Bound states of a waveguide junction with three leads

← A →
· ↓ ·

The lettered column is 1 wide, and the row is 1 high. Each arrow continues its row or column to infinity. With hard walls, bound the eigenvalues λₙ of −∇² below the continuum.

Bounds are rounded outwards (lower ones down, upper ones up). Gaps and percentages come from the printed numbers.

The leads are 1 wide, so the continuum's edge is π² = 9.869604. Cutting off the leads and separating these pieces, with Neumann conditions on all sides that aren't entirely wall, can only lower any level that lies below the edge:

piece | size | hard on | levels/π²
A | 1×1 | top | 0 + (1/2)² = 1/4; too high: 1 + (1/2)² = 5/4

With one value below 1, at most one level lies there. Hard walls around A give 2, too high to show binding.

Cut each lead off. A hard wall at the cut raises the levels. A Robin wall with the coefficient κ = √(t − ε), where t is that lead's threshold, can only lower any level that lies below the energy ε. With ε at the edge, finite elements (Lehmann–Goerisch from below, Ritz from above) bracket the count:

lead kept, in widths | Robin levels ≥ | hard levels ≤ | count | time
0 | 2.467, 12.33 | 19.75 | 0 to 1 | 0.2 s
1/2 | 7.303, 12.05 | 9.178, 18.81 | 1 | 0.2 s
3/2 | 7.892, 10.44 | 7.990, 12.19 | 1 | 0.3 s

Putting ε at the level gives the lower bound below, and trial tails that decay at the rate κ give the upper one. Binding is the edge minus the upper bound.

n | κ | lower | upper | binding/edge | gap/binding
1 | 1.389 | 7.93872 | 7.93884 | 19.6% | 0.0062%

So exactly one level lies below the edge.